18 bosons on Haldane's sphere at 2l = 9 with softened Coulomb repulsion

N = 18 bosons share the 10 orbitals of one Landau level on a sphere, a finite shell with l = 9/2. That is one flux quantum below the value 2l = (2/3) N − 2 of the Read–Rezayi ν = 3/2 state. With n_m the number of pairs of angular momentum 2l − m (m even), and Haldane's pseudopotentials V_m as coefficients,
H = 0.3956 n₀ + 0.2979 n₂ + 0.2551 n₄ + 0.2338 n₆ + 0.2239 n₈.
These are the rounded values for 1/√(r² + 4) (in units of e²/εℓ) in the n = 0 Landau level, with r the chord in magnetic lengths ℓ and radius √(9/2). There is no neutralizing background. Bound the ground-state energy E.

Bounds are rounded outwards (lower ones down, upper ones up), and the certificate's constant down. Gaps come from the printed numbers, and the shares of the excess are rounded to sum to 100%.

The 5 numbers n_m ≥ 0 sum to 153. Spread evenly over the pair states they give 47.567, the mean energy of all 4,686,825 states. The occupations 5000090004 of the L_z orbitals give E ≤ 45.368. An unrestricted condensate (0.2 s) gives E ≤ 45.756. The best vector in 94,257 occupation states (14 s) gives E ≤ 44.694. Gaps to the best upper bound are given as shares of the 2.873 gained below that mean.

Minimizing ⟨H⟩ over mean n_m, under conditions that every state obeys, bounds E from below. The rank-k density multipole has the square G_k = 18 + 2 Σ R_k(m) n_m ≥ 0, where the 6j symbol in R_k(m) = 10(−1)^m{9/2 9/2 9−m; 9/2 9/2 k} makes it a polynomial in x = (9 − m)(10 − m)/49.5 − 1: R₁ = x, R₂ = (99 x² + 2 x − 33)/64.
With G₁ alone, the minimum 43.208 has n₂ ≈ 97.62 and n₄ = 720/13, where R₁ ≈ 0.131, −0.394 and G₁ = 0. Dually, with rounded multipliers, every V_m ≥ 0.2871 + 0.0815 R₁, and Σ R_k n_m ≥ −9, so E ≥ 153·0.2871 − 9·0.0815 ≥ 43.192.
With G₁ and G₂ alone, the minimum 44.385 has n₀ ≈ 15.26, n₂ ≈ 101.47 and n₈ = 399/11, where R₂ ≈ 0.545, −0.485, 0.879 and G₁ = G₂ = 0. Dually, again with rounded multipliers, every V_m ≥ 0.2976 + 0.1017 R₁ + 0.0271 R₂, so E ≥ 153·0.2976 − 9·0.1288 ≥ 44.373.
With G₁, …, G₃ alone, the minimum 44.574 has n₀ ≈ 22.81, n₂ ≈ 79.43, n₄ = 63/65 and n₆ ≈ 49.78, where R₃ ≈ 0.294, −0.261, 0.451, 0.092 and G₁ = G₂ = G₃ = 0.
Each row gives the bound, and the multipole that its minimum violates most, both from unrounded n_m.
conditions | E ≥ | gap | worst multipole | time
G_k, k ≤ 1 | 43.208 | 52% | G₂ = −109 | <1 ms
G_k, k ≤ 2 | 44.385 | 11% | G₃ = −81 | <1 ms
G_k, k ≤ 3 | 44.574 | 4.2% | all ≥ 0 | <1 ms
Onsager's choice, subtracting the potential's own multipole expansion, gives 44.547 (gap 5.1%).

A rounded certificate for the full linear program subtracts
0.0494 G₁ + 0.013 G₂ + 0.0028 G₃
from H, leaving the constant −1.173600 and pair energies ≥ 0.298937. So E ≥ 153·0.298937 − 1.173600 ≥ 44.563. The best trial state's excess of 0.131 over that sits, by unrounded values, in G₃ (35%), G₂ (33%), G₁ (19%), n₈ (6%) and n₆ (3%), with the other 4% in smaller terms. The unrounded certificate, which isn't printed, proves the stronger 44.574.

In all, 44.574 ≤ E ≤ 44.694, with the lower bound from the unrounded certificate.

The mean n_m at each optimum, and the structure factor from all the unrounded n_m (uncertified):
m | x | spread evenly | linear program | best trial
0 | 0.82 | 52.85 | 22.81 | 26.61
2 | 0.13 | 41.73 | 79.43 | 65.05
4 | −0.39 | 30.60 | 0.97 | 24.28
6 | −0.76 | 19.47 | 49.78 | 29.98
8 | −0.96 | 8.35 | 0 | 7.08
G_k/18 for k = 1, …, 9, linear program: 0, 0, 0, 1.36, 7.43, 2.55, 0.54, 3.92, 2.65.
Best trial: 0.03, 0.18, 0.91, 2.30, 4.42, 2.94, 2.18, 3.07, 2.75.

Adding ⟨H⟩ ≤ 44.694 and extremizing each quantity proves that every ground state has 22.81 ≤ ⟨n₀⟩ ≤ 29.54, 47.78 ≤ ⟨n₂⟩ ≤ 79.69, 2.59 ≤ ⟨G₅⟩ ≤ 134.86 and G₁ ≤ 2.42. As L(L + 1) = 24.75 G₁, its angular momentum is L ≤ 7, out of a possible 81.